Raising a lower bound a few Pauli strings at a time: 8 electrons in 6 orbitals of the molecule C#CC(C)Cl with its C3–Cl bond stretched to 2.10 Å

The molecule C₄H₅Cl (SMILES C#CC(C)Cl, with its heavy atoms numbered from the left), with its C3–Cl bond stretched from 1.82 to 2.10 Å. Bond lengths in Å: C3–H7 1.09. We keep 8 electrons in 6 atom-centred combinations of RHF/6-31G orbitals, and freeze the other 38. They are 1 = sp(C3→H7), 2 = s(H7), 3 = sp(C3→Cl), 4 = sp(Cl→C3), 5 = p(Cl), 6 = p′(Cl).

We keep only the states in which each of the orbital pairs (1, 2) and (3, 4) holds one up and one down electron. Orbitals 5 and 6 stay full. Each electron is then a qubit, which is 0 in the first orbital of its pair and 1 in the second. Qubits 1 and 2 are the pairs' up electrons, and 3 and 4 their down electrons. Leaving out states can only raise the energy, so a lower bound for these qubits is not one for the whole active space. In Pauli strings, with rounded coefficients in millihartree and without its constant or any very small terms, H is defined as the average of this sum and its image under the exchange of qubits 1 ↔ 3 and 2 ↔ 4:
−856 X1 − 100 Z1 − 429 X2 + 246 Z2 + 2 X1X2 − 13 X1Z2 − 8 Z1X2 + 65 Z1Z2 + 14 X1X3 − 24 X1Z3 + 160 Z1Z3 + 3 X1X4 − 14 X1Z4 − 12 Z1X4 + 95 Z1Z4 + 9 X2X4 − 12 X2Z4 + 145 Z2Z4

E₀ is the lowest eigenvalue of this H. Its energy is linear in the moments, the expectation values of Pauli strings. As H is real, we can take the state to be real, so that strings with an odd number of Y's have moment zero. We also average the state over the exchange, so that a string and its image have the same moment. Minimizing ⟨H⟩ over all values of the moments that meet a chosen set of necessary conditions is a semidefinite program, and gives a lower bound (the moment or sum-of-squares hierarchy, or bootstrap).

The conditions that we impose are:
- Box bounds: every moment is within ±1.
- The square O†O has ⟨O†O⟩ ≥ 0 for every real combination O of the operators in a chosen basis, so that their moment matrix ⟨A†B⟩ is positive semidefinite. The basis can hold 1 and any string on one or two qubits, times i if it has an odd number of Y's. Products follow from X² = Y² = Z² = 1, XY = iZ, YZ = iX and ZX = iY. A moment enters the program when it first appears in H or in a condition, so a larger basis can bring new unknowns. So we test a candidate on the known part of its matrix, leaving out the operators whose products with it are new moments.

This H is small enough to diagonalize, so we do that first. To make a trial state, we take the main kets of the exact lowest state, and optimize and round their amplitudes. This trial state, which we don't normalize, gives an upper bound. Its kets give the qubits in order, with Z = 1 on 0 and Z = −1 on 1.
ψ = 50|0101⟩ + 46|1101⟩ + 46|0111⟩ + 44|1100⟩ + 44|0011⟩ + 42|0100⟩ + 42|0110⟩ + 42|0001⟩ + 42|1001⟩ + 30|1110⟩ + 30|1011⟩ + 29|1111⟩ + 22|1000⟩ + 22|0010⟩ + 19|0000⟩ + 17|1010⟩
Its energy is U ≈ −1337.775. By the gap we mean U minus the lower bound, and by a gain or loss a rise or fall of the lower bound. We also use E₀ to judge our progress and decide when to stop.

We start with these operators in the basis:
Basis: 1
The bound is then −2207.

At each step we look for single operators or small groups that would rule out the current minimizer, and shortlist them, mainly by cheap estimates that use ψ. We try each candidate by solving again, and keep the one that raises the bound most per operator. Those that we show or work through are picked afterwards: the winner, and a sample that favours large gains and violations. Choices are made before rounding, and ties or very near ties are broken arbitrarily. Gains, losses and computed bounds follow from the rounded gaps, so a very small gain or loss shows as zero. Moments, matrix entries, weights and other diagnostics are each rounded from unrounded values, so they can disagree in the last digits, or show as zero when small. Numbers are computed in floating point unless they are called proved. Proved bounds are rounded outwards, and the windows between them come from the printed numbers. By the minimizer we mean the optimal moments, taken near their analytic centre if they aren't unique.

The dual solution is a certificate: it writes ⟨H⟩ as the bound plus nonnegative terms, such as weighted squares. A term's slack is its value in ψ, so the slacks add up to the gap and show where the bound, or ψ, falls short. In a tight certificate, an operator's square can therefore have a large weight only if the operator nearly annihilates ψ. A certificate's split into squares isn't unique, so squares that we quote in different places can come from different splits. In tables, O combines the new operators, and perhaps some already in the basis, so that its square has a negative average at the minimizer.

Step 1. The gap is 869. We try 22 candidates, and show 6.
Terms with most slack, taking at most one from each block: 246(1 + ⟨Z2⟩) has 179; 160(1 + ⟨Z1Z3⟩) has 136; 145(1 + ⟨Z2Z4⟩) has 122.
The off-diagonal moments that lower the minimizer's energy most, relative to ψ, are ⟨X2⟩ = 1 (0.92 in ψ; coefficient −429 in ⟨H⟩, counting every term with this moment), ⟨X1X3⟩ = −1 (0.97 in ψ; coefficient 14 in ⟨H⟩) and ⟨X1⟩ = 1 (0.969 in ψ; coefficient −856 in ⟨H⟩).
add | O | ⟨O†O⟩ | in ψ | gain
X2, iY2 | X2 − 0.7 iY2 − 0.7 | −0.82 | 0.31 | 180
Z2, Z4 | Z2 + Z4 + 1 | −3.0 | 1.6 | 194
Z2, Z2X3, Z2Z4 | Z2 − Z2X3 + Z2Z4 + 1 | −8.0 | 1.7 | 231
Z2, Z2Z4 | Z2 + Z2Z4 + 1 | −3.0 | 1.6 | 194
X3, X2X3, X3Z4 | X3 − X2X3 + X3Z4 − 1 | −8.0 | 2.7 | 56
Z4, Z2Z4, X3Z4 | Z4 + Z2Z4 − X3Z4 + 1 | −8.0 | 1.7 | 231
We keep Z2 and Z4. The new certificate has Z2 in the square of Z2 + Z4 + 0.85, with weight 72.

Step 2. The gap is 675. We try 46 candidates, and show 9.
(a) The minimizer has ⟨X1Z2⟩ = 1 (−0.26 in ψ; coefficient −13 in ⟨H⟩), ⟨X1Z4⟩ = 1 (−0.26 in ψ; coefficient −14 in ⟨H⟩) and ⟨Z2Z4⟩ = −0.64 (−0.16 in ψ). For O = X1 − 0.9 Z2 − 0.9 Z4,
⟨O†O⟩ = 2.62 − 1.8⟨X1Z2⟩ − 1.8⟨X1Z4⟩ + 1.62⟨Z2Z4⟩ = 2.62 − 1.80 − 1.80 − 1.04 = −2.02, against 3.3 in ψ.
Adding X1 would constrain ⟨X1⟩, ⟨X1Z4⟩ and ⟨X1Z2⟩, whose box-bound terms have slack 27 + 18 + 16 = 61. It gains 37.
(b) The minimizer has ⟨Z2⟩ = −0.42 (−0.27 in ψ) and ⟨X2⟩ = 1. For O = Z2 − 0.7 iY2 + 0.6 Z4 + 0.5,
⟨O†O⟩ = 2.1 − 1.4⟨X2⟩ + 1.2⟨Z2Z4⟩ + 1.6⟨Z2⟩ = 2.10 − 1.40 − 0.77 − 0.67 = −0.74, against 0.18 in ψ.
Adding iY2 would constrain ⟨X2⟩, whose box-bound term has slack 33. It gains 135.
Gains from other candidates: X2 → 39; X3 → 37; iY4 → 135; Z1X2 → 0; iY2X3 → 3; iY2Z4 → 11; iZ3Y4 → 7.
We keep iY2. To see why iY2 and Z2 go together, note that iY2|0001⟩ = Z2|0101⟩. These kets have amplitudes 42 and 50 in ψ, so they cancel in iY2 − 0.84 Z2. Its square averages to 0.15 in ψ, against 1.0 for iY2 alone. The new certificate has iY2 in the square of Z2 − 0.91 iY2 + 0.31 Z4 + 0.4, with weight 237, and its cross terms with iY2 supply all of the coefficient −429 of ⟨X2⟩ in ⟨H⟩.

Step 3. The gap is 540. We try 44 candidates, and show 10.
Off the diagonal, the energy is lowered most by ⟨X1X3⟩ = −1 (0.97 in ψ; coefficient 14 in ⟨H⟩), ⟨X1⟩ = 1 (0.969 in ψ; coefficient −856 in ⟨H⟩), ⟨X1Z3⟩ = 1 (0.19 in ψ; coefficient −24 in ⟨H⟩) and ⟨X1Z4⟩ = 1 (−0.26 in ψ; coefficient −14 in ⟨H⟩).
The minimizer has ⟨Z1Z2⟩ = −1 (−0.06 in ψ) and ⟨Z1X2⟩ = 1 (0.14 in ψ; coefficient −8 in ⟨H⟩). For O = Z1X2 − 0.7 iY2 − 0.7,
⟨O†O⟩ = 1.98 + 1.4⟨Z1Z2⟩ − 1.4⟨Z1X2⟩ = 1.98 − 1.40 − 1.40 = −0.82, against 1.7 in ψ.
Adding Z1X2 would bring in the new moment ⟨Z1X2Z4⟩, and constrain ⟨Z1Z2⟩ and ⟨Z1X2⟩, whose box-bound terms have slack 61 + 7 = 68. It gains 38.
Other candidates:
add | O | ⟨O†O⟩ | in ψ | gain
Z1 | Z1 + 0.8 Z2 + 0.8 Z4 | −1.2 | 1.8 | 84
Z1, Z3 | Z1 + Z3 + 0.8 Z2 + 0.8 Z4 | −5.4 | 2.3 | 240
Z3 | Z3 + 0.8 Z2 + 0.8 Z4 | −1.2 | 1.8 | 93
X1X2 | X1X2 + 0.7 iY2 + 0.7 | −0.82 | 3.6 | 8
X1Z2 | iY2 − Z2 + X1Z2 | −2.8 | 1.0 | 21
iZ1Y4 | Z4 − 0.9 iZ1Y4 + 0.3 Z2 + 0.4 | −0.17 | 1.4 | 1
X2X3 | X2X3 + 0.7 iY2 + 0.7 | −0.82 | 3.6 | 9
iY2X3 | iY2 − Z2 − iY2X3 | −2.8 | 1.0 | 6
Z2X3 | iY2 − Z2 + Z2X3 | −2.8 | 1.0 | 24
We keep Z1 and Z3.

Step 4. The gap is 300. We try 51 candidates, and show 7.
Terms with most slack: the square of Z3 + 0.98 Z1 + 0.22 Z2 − 0.38 + … with weight 81 has 127; 14(1 + ⟨X1X3⟩) has 28; 856(1 − ⟨X1⟩) has 27.
Off the diagonal, the energy is lowered most by ⟨X1X3⟩ = −1 (0.97 in ψ; coefficient 14 in ⟨H⟩), ⟨X1⟩ = 1 (0.969 in ψ; coefficient −856 in ⟨H⟩) and ⟨X1Z3⟩ = 1 (0.19 in ψ; coefficient −24 in ⟨H⟩).
The minimizer has ⟨X1X3⟩ = −1 (0.97 in ψ; coefficient 14 in ⟨H⟩), ⟨Z1⟩ = 0.24 and ⟨Z1Z3⟩ = −0.88. For O = X1X3 − 0.9 Z1 − 0.9 Z3 + 1.2,
⟨O†O⟩ = 4.06 + 2.4⟨X1X3⟩ + 1.62⟨Z1Z3⟩ − 4.32⟨Z1⟩ = 4.06 − 2.40 − 1.43 − 1.04 = −0.81, against 5.5 in ψ.
Adding X1X3 would bring in the new moment ⟨X1Z2X3⟩, and constrain ⟨X1X3⟩, whose box-bound term has slack 28. It gains 11. The new minimizer satisfies this square mainly by moving ⟨X1X3⟩ from −1 to −0.39.
Other candidates:
add | O | ⟨O†O⟩ | in ψ | gain
X1 | X1 − 0.7 Z2 − 0.7 Z4 − 0.7 | −2.6 | 1.1 | 64
iY1 | Z1 − 0.7 iY1 + 0.7 Z3 | −0.66 | 0.41 | 153
iY1, Z1X3 | iY1 − Z1 + Z1X3 | −3.0 | 1.1 | 196
X3 | X3 − 0.7 Z2 − 0.7 Z4 − 0.7 | −2.6 | 1.1 | 64
X4 | Z1 + Z3 − X4 | −2.8 | 2.1 | 31
iY2Z3 | Z2 − 0.7 iY2Z3 − 0.6 iY2 | −0.41 | 0.69 | 9
We keep iY1. Note that iY1|1101⟩ = Z1|0101⟩. These kets have amplitudes 46 and 50 in ψ, so they cancel in iY1 − 0.92 Z1. Its square averages to 0.064 in ψ, against 1.0 for iY1 alone. The new certificate has iY1 in the square of Z1 − 0.97 iY1 + 0.18 Z3 − 0.11 + …, with weight 439, and its cross terms with iY1 supply all of the coefficient −856 of ⟨X1⟩ in ⟨H⟩.

Step 5. The gap is 146.5. We try 51 candidates, and show 8.
Terms with most slack: 14(1 + ⟨X1X3⟩) has 28; 24(1 − ⟨X1Z3⟩) has 20.
Off the diagonal, the energy is lowered most by ⟨X1X3⟩ = −1 (0.97 in ψ; coefficient 14 in ⟨H⟩), ⟨X1Z3⟩ = 1 (0.19 in ψ; coefficient −24 in ⟨H⟩) and ⟨X1Z4⟩ = 1 (−0.26 in ψ; coefficient −14 in ⟨H⟩).
The minimizer has ⟨Z1X2⟩ = 1 (0.14 in ψ; coefficient −8 in ⟨H⟩) and ⟨Z2⟩ = −0.33. For O = Z4 − iZ3Y4 + 0.3,
⟨O†O⟩ = 2.09 − 2⟨Z1X2⟩ + 0.6⟨Z2⟩ = 2.090 − 2.000 − 0.198 = −0.108, against 1.6 in ψ.
Adding iZ3Y4 would bring in the new moments ⟨Z1Y2Y3⟩ and ⟨Z1Y2Y4⟩, and constrain ⟨Z1X2⟩, whose box-bound term has slack 7. It gains 0.7.
Other candidates:
add | O | ⟨O†O⟩ | in ψ | gain
X1 | X1 − 0.7 Z2 − 0.7 Z4 − 0.7 | −2.5 | 1.1 | 55.3
X1, X2 | X1 + X2 − 0.9 Z4 − 0.8 | −5.6 | 2.9 | 88.9
X1, X4 | X1 + X4 − 0.9 Z2 − 0.8 | −5.6 | 2.9 | 93.1
X3 | X3 − 0.7 Z2 − 0.7 Z4 − 0.7 | −2.5 | 1.1 | 54.0
X1X2 | X1X2 + 0.6 iY1 + 0.6 iY2 + 0.6 | −1.5 | 3.3 | 15.9
Z1X3 | iY1 − Z1 + Z1X3 | −2.9 | 1.1 | 42.5
iY2X3 | iY2 − Z2 − iY2X3 | −2.7 | 1.0 | 5.6
We keep X1. The new certificate has X1 in the square of Z1 − iY1 − 0.22 X1 + 0.19 Z3 + …, with weight 294, and its cross terms with X1 supply all of the coefficient −24 of ⟨X1Z3⟩ in ⟨H⟩.

Step 6. The gap is 91.2. We try 50 candidates, and show 9.
Terms with most slack: 14(1 + ⟨X1X3⟩) has 28; 9.0(1 + ⟨X2X4⟩) has 17; 12(1 − ⟨X2Z4⟩) has 16.
(a) The minimizer has ⟨X1X4⟩ = −1 (0.90 in ψ; coefficient 3 in ⟨H⟩), ⟨X1⟩ = 0.97 and ⟨X2⟩ = 0.91. For O = X1 + X4 − 1,
⟨O†O⟩ = 3 + 2⟨X1X4⟩ − 2⟨X1⟩ − 2⟨X2⟩ = 3.00 − 2.00 − 1.94 − 1.82 = −2.76, against 1.0 in ψ.
Adding X4 would constrain ⟨X2Z4⟩, ⟨Z1X4⟩, ⟨Z1X2⟩ and ⟨X1X4⟩, whose box-bound terms have slack 16 + 10 + 7 + 6 = 39. It gains 37.8.
(b) For O = X1 − X1X4 − 1,
⟨O†O⟩ = 3 − 2⟨X2⟩ − 2⟨X1⟩ + 2⟨X1X4⟩ = 3.00 − 1.82 − 1.94 − 2.00 = −2.76, against 1.0 in ψ.
Adding X1X4 would bring in the new moments ⟨X1Z2X4⟩ and ⟨Z1X2X3⟩, and constrain ⟨Z1X4⟩ and ⟨X1X4⟩, whose box-bound terms have slack 10 + 6 = 16. It gains 15.1.
Gains from other candidates: X2 → 33.6; X2, X3 and X4 → 86.1; Z1X3 → 27.6; iY1X4 → 15.2; iY2X3 → 5.6; X2Z4 → 14.7; Z3X4 → 3.9.
We keep X4. Note that X4|0100⟩ = |0101⟩. These kets have amplitudes 42 and 50 in ψ, so they cancel in X4 − 0.84. Its square averages to 0.15 in ψ, against 1.0 for X4 alone. The new certificate has X4 in the square of X4 − 0.69 Z1 − 0.69 Z2 − 1.26 + …, with weight 8.7, and its cross terms with X4 supply all of the coefficient −12 of ⟨X2Z4⟩ in ⟨H⟩.

Step 7. The gap is 53.4. We try 50 candidates, and show 8.
Terms with most slack: 14(1 + ⟨X1X3⟩) has 28; 9.0(1 + ⟨X2X4⟩) has 17.
Off the diagonal, the energy is lowered most by ⟨X1X3⟩ = −1 (0.97 in ψ; coefficient 14 in ⟨H⟩), ⟨X2X4⟩ = −1 (0.90 in ψ; coefficient 9 in ⟨H⟩), ⟨X1X2⟩ = −1 (0.90 in ψ; coefficient 2 in ⟨H⟩) and ⟨Z1X2⟩ = 0.44 (0.14 in ψ; coefficient −8 in ⟨H⟩).
add | O | ⟨O†O⟩ | in ψ | gain
X2 | X1 + X2 − 1 | −2.8 | 1.0 | 21.5
X3 | X1 + X3 − 1 | −2.9 | 1.1 | 30.6
X1X2 | X1 − X1X2 − 1 | −2.8 | 1.0 | 5.1
X1X3 | X1 − X1X3 − 1 | −2.9 | 1.1 | 27.1
iY1X3 | iY1 − Z1 − iY1X3 | −2.9 | 1.1 | 27.1
Z1X3 | iY1 − Z1 + Z1X3 | −2.9 | 1.1 | 27.5
X1Z4 | X1 − Z4 + X1Z4 − 1 | −0.63 | 0.066 | 0.3
iX2Y3 | Z3 − X4 − 0.8 iX2Y3 + 0.7 X1 | −0.37 | 0.41 | 1.0
We keep X3. Note that X3|0111⟩ = |0101⟩. These kets have amplitudes 46 and 50 in ψ, so they cancel in X3 − 0.92. Its square averages to 0.064 in ψ, against 1.0 for X3 alone. The new certificate has X3 in the square of X1 + 0.95 X3 + 0.39 iY1 − 2.1 + …, with weight 7.4, and its cross terms with X3 supply all of the coefficient 14 of ⟨X1X3⟩ in ⟨H⟩.

Step 8. The gap is 22.80. We try 50 candidates, and show 6.
Off the diagonal, the energy is lowered most by ⟨X2X4⟩ = −1 (0.90 in ψ; coefficient 9 in ⟨H⟩), ⟨Z1X2⟩ = 0.45 (0.14 in ψ; coefficient −8 in ⟨H⟩) and ⟨X1X3⟩ = 0.89 (0.97 in ψ; coefficient 14 in ⟨H⟩).
add | O | ⟨O†O⟩ | in ψ | gain
X2 | X2 + X4 − 1 | −2.6 | 1.1 | 17.71
X1X2, X1X4 | X1 − X1X2 − X1X4 | −2.6 | 1.1 | 17.11
X2X4 | X4 − X2X4 − 1 | −2.6 | 1.1 | 17.21
iY2X4 | iY2 − Z2 − iY2X4 | −2.6 | 1.1 | 15.97
Z2X4 | iY2 − Z2 + Z2X4 | −2.6 | 1.1 | 16.69
Z3X4 | Z3 − X4 − Z3X4 + 1 | −0.82 | 0.36 | 1.28
We keep X2. The new certificate has X2 in the square of iY2 − 0.98 Z2 − 0.37 X2 − 0.16 X4 + …, with weight 74, and its cross terms with X2 supply all of the coefficient 9 of ⟨X2X4⟩ in ⟨H⟩.

If a square averages to −v at the minimizer, forcing it up to zero should raise the bound by about kv²/2, where k is its stiffness. A new operator often gains more than that, since it allows other squares too. One extra solve gives the stiffness of every square: 1/k = gᵀ(∇²Φ)⁻¹g, where g is the gradient of that average with respect to the independent moments, and Φ = −μ Σ log det is the interior-point solver's barrier, summed over the blocks and scalar inequalities, at the central path's point with μ = gap/200. These estimates can be a poor guide, so we leave them out at steps where box bounds account for much of the gap, and out of a step's table, or its set of worked examples, if that has an estimate far above the gap.

Step 9. The gap is 5.09. We try 50 candidates, and show 6.
Off the diagonal, the energy is lowered most by ⟨X2X4⟩ = 0.70 (0.90 in ψ; coefficient 9 in ⟨H⟩), ⟨X1X3⟩ = 0.89 (0.97 in ψ; coefficient 14 in ⟨H⟩), ⟨X2Z4⟩ = −0.319 (−0.340 in ψ; coefficient −12 in ⟨H⟩) and ⟨X1X2⟩ = 0.81 (0.90 in ψ; coefficient 2 in ⟨H⟩).
add | lowest eigenvector of the enlarged matrix | eigenvalue −v | eigenvector's square in ψ | k | kv²/2 | gain
iY1Z3 | 0.8 X1 − 0.5 X4 − 0.2 iY1Z3 − 0.3 + … | −0.024 | 0.021 | 67 | 0.02 | 0.03
iX1Y4 | 0.7 Z4 − 0.7 iX1Y4 + 0.2 Z2 + 0.2 X4 + … | −0.029 | 0.028 | 42 | 0.02 | 0.05
X2X3 | 0.5 X3 − 0.5 X2 + 0.5 X2X3 − 0.5 + … | −0.022 | 0.034 | 38 | 0.01 | 0.01
X2X4 | 0.5 X2X4 − 0.5 X2 − 0.5 X4 + 0.5 + … | −0.11 | 0.046 | 1100 | 6.7 | 3.49
Z2Z4 | 0.3 X4 + 0.3 X2 − 0.3 Z2Z4 − 0.8 + … | −0.067 | 0.0044 | 2600 | 5.8 | 3.75
X3X4 | 0.5 X4 + 0.5 X3 − 0.5 X3X4 − 0.5 + … | −0.057 | 0.0034 | 40 | 0.06 | 0.04
We keep Z2Z4. The new certificate has Z2Z4 in the square of Z2 − 0.85 iY2 + 0.18 Z2Z4 + 0.63 + …, with weight 79.

Step 10. The gap is 1.344. We try 50 candidates, and show 9.
The minimizer has ⟨X1X3⟩ = 0.891 (0.97 in ψ; coefficient 14 in ⟨H⟩), ⟨X1⟩ = 0.967 and ⟨Z1Z3⟩ = −0.163. For O = X1 + X3 − 0.3 Z1Z3 − 2,
⟨O†O⟩ = 6.09 + 2⟨X1X3⟩ − 8⟨X1⟩ + 1.2⟨Z1Z3⟩ = 6.090 + 1.782 − 7.736 − 0.196 = −0.060, against 0.092 in ψ.
Adding Z1Z3 would bring in the new moments ⟨Z1X2Z3⟩, ⟨Z1Z2Z3⟩ and ⟨Z1Z2Z3Z4⟩, and give the enlarged matrix the lowest eigenvalue −0.024, whose eigenvector's square has stiffness 12000, which suggests a gain of 3.5, except that a gain can't exceed the gap. It gains 0.948.
Gains from other candidates: iY3, iX1Y3 and X1Z3 → 1.008; X1X3 → 0.738; iY1X3 → 0.015; iY1Z3 → 0.012; iZ1Y3 → 0.775; Z1Z4 → 0.004; iY2X4 → 0.028; X3Z4 → 0.015.
We keep Z1Z3.

Step 11. The gap is 0.396. We try 51 candidates, and show 9.
Terms with most slack: the square of Z1 − iY1 + 0.3 Z2 + 0.33 + … with weight 252 has 0.23.
The minimizer has ⟨Z1Z2Z3Z4⟩ = −0.247 (0.04 in ψ), ⟨X2⟩ = 0.923 and ⟨X2Z4⟩ = −0.343. For O = Z2Z4 − 0.9 iZ2Y4 + 0.3 iY2 + 0.2 Z1Z3,
⟨O†O⟩ = 1.94 − 1.8⟨X2⟩ + 0.6⟨X2Z4⟩ + 0.4⟨Z1Z2Z3Z4⟩ = 1.940 − 1.661 − 0.206 − 0.099 = −0.026, against 0.089 in ψ.
Adding iZ2Y4 would bring in the new moments ⟨Y2Y4⟩ and ⟨Y1Z2Y4⟩, and give eigenvalue −0.046 and stiffness 3.9, so we expect 0.004. It gains 0.059.
Gains from other candidates: iX1Y2 → 0.032; iY1X2 and Z1X2 → 0.030; iY1Z3 → 0.028; iZ1Y3 → 0.017; X1X4 → 0.010; X2X3 → 0.009; X3X4 → 0.017; Z3X4 → 0.015.
We keep iZ2Y4. The new certificate has iZ2Y4 in the square of Z2 − 0.94 iY2 + 0.19 iZ2Y4 + 0.55 + …, with weight 169.

Step 12. The gap is 0.337. We try 51 candidates, and show 6.
add | eigenvector | −v | in ψ | k | kv²/2 | gain
X1X2 | 0.5 X1 + 0.5 X2 − 0.5 X1X2 − 0.5 + … | −0.0044 | 0.0031 | 280 | 0.003 | 0.001
iX1Y2 | 0.7 iY2 − 0.6 Z2 − 0.2 X2 − 0.09 iX1Y2 + … | −0.00054 | 0.00048 | 12000 | 0.002 | 0.014
X2X4 | 0.5 X4 + 0.5 X2 − 0.5 X2X4 − 0.5 + … | −0.0041 | 0.00047 | 28000 | 0.24 | 0.079
X2Z4, Y2Y4 | 0.5 iZ2Y4 − 0.4 Z2Z4 + 0.3 Y2Y4 − 0.5 + … | −0.00092 | 0.00092 | 350000 | 0.15 | 0.035
X3X4 | 0.5 X3 + 0.5 X4 − 0.5 X3X4 − 0.5 + … | −0.0044 | 0.0032 | 270 | 0.003 | 0.002
iZ3Y4 | 0.4 X4 + 0.3 X3 − 0.024 iZ3Y4 − 0.8 + … | −0.00043 | 0.0010 | 4800 | <0.001 | 0.016
We keep X2X4.

Step 13. The gap is 0.258. We try 51 candidates, and show 11.
Terms with most slack: the square of Z1 − 0.99 iY1 + 0.29 Z2 − 0.25 iY2 + … with weight 302 has 0.14.
The minimizer has ⟨Z1X2Z3⟩ = −0.186 (−0.14 in ψ; coefficient 0 in ⟨H⟩), ⟨X1⟩ = 0.9693, ⟨Z1⟩ = 0.155 and ⟨Z1X2⟩ = 0.14. For O = iY1Z3 − Z1Z3 + 0.2 Z3 − 0.2 X4,
⟨O†O⟩ = 2.08 − 2⟨X1⟩ − 0.4⟨Z1⟩ + 0.4⟨Z1X2Z3⟩ − 0.08⟨Z1X2⟩ = 2.0800 − 1.9386 − 0.0620 − 0.0744 − 0.0112 = −0.0062, against 0.010 in ψ.
Adding iY1Z3 would bring in the new moments ⟨Y1Y3⟩, ⟨Y1Y2Z3⟩ and ⟨Y1Z2Z3Y4⟩, and give eigenvalue −0.032 and stiffness 56, so we expect 0.029. It gains 0.033.
Gains from other candidates: X1X2 → 0.012; iX1Y2 and X1Z2 → 0.028; iY1X2 and Z1X2 → 0.019; Z1X3, X2Z3 and Z3X4 → 0.051; iZ1Y3 → 0.013; X1Z4 → 0.003; X2Z3 → 0.013; iY2X3 and Z2X3 → 0.018; iY2Z3 → 0.012; Z2Z3 → 0.013.
We keep iY1Z3.

With 15 operators added, the bound is −1338.000 and the gap is 0.225. We stop here, because little is left to gain in this way.

Putting every allowed operator into the basis would leave a gap of 0.098.

A cheaper search takes the candidate with the highest score per operator at each step, without trying the others. Let −v be the lowest eigenvalue that the candidate's block would have at the minimizer, and s the average in ψ of that eigenvector's square. From the same start, each score picks up to 13 operators, and stops sooner if it finds no candidate that fits. These are its picks, and the gap after each:
By the violation v: X1, X1X2 and X1Z4 → 813; X1X3 → 753; X1Z2 → 565; X1X4 → 548; iY1 → 296.7; Z1Z3 → 144.2; iX1Y4 → 33.9; Z1Z2 → 17.24; Z1X2 → 13.12; Y1Y3 → 7.93; X2X4 → 7.02.
By the relative violation v/(v + s): X1 and X2 → 865; iY2 → 685; iY2X3 → 664; X1Z2 → 645; Z2 → 639; iX1Y2 → 611; iY2X4 → 578; Z4 → 437; iY4 → 433; Y1Y2 → 332; iZ1Y2 → 241.1; X2X4 → 240.0.
By their product v²/(v + s): Z2, Z2X3 and Z2Z4 → 638; Z2X4 → 599; X1Z2 → 565; iY2 → 548; Z1Z2 and Z2Z3 → 286.2; iY4 → 174.6; iY1Z2 → 7.85; X2Z4 → 5.99; X4 → 2.700; X1X4 → 2.579.
The search above left 0.337 after 13 operators.

The sum-of-squares certificate for the conditions that we chose, rounded to rational numbers and verified in exact arithmetic, proves E₀ ≥ −1338.001. These are some of its main squares:
weight | operator | slack
407 | Z1 − iY1 + 0.18 Z3 − 0.18 X1 + … | 0.133
198 | iY2 − 0.99 Z2 − 0.33 Z4 − 0.35 + … | 0.054
2.6 | X3 + 0.85 X1 − 0.74 Z1Z3 − 2 + … | 0.033
1.9 | iZ2Y4 − 0.99 Z2Z4 − 0.68 X2 + 0.65 + … | 0.003
0.36 | X2X4 + 0.91 iY1Z3 − 0.88 Z1Z3 − 0.46 X2 + … | 0.003
Note that Z1|1101⟩ = iY1|0101⟩. These kets have amplitudes 46 and 50 in ψ, so they cancel in Z1 − 0.92 iY1. Its square averages to 0.064 in ψ, against 1.0 for Z1 alone.

With the trial state, we have proved −1338.001 ≤ E₀ ≤ −1337.775, a window of 0.226. Our earlier diagonalization gave E₀ ≈ −1337.874, so the lower bound is off by 0.127 and the upper by 0.099.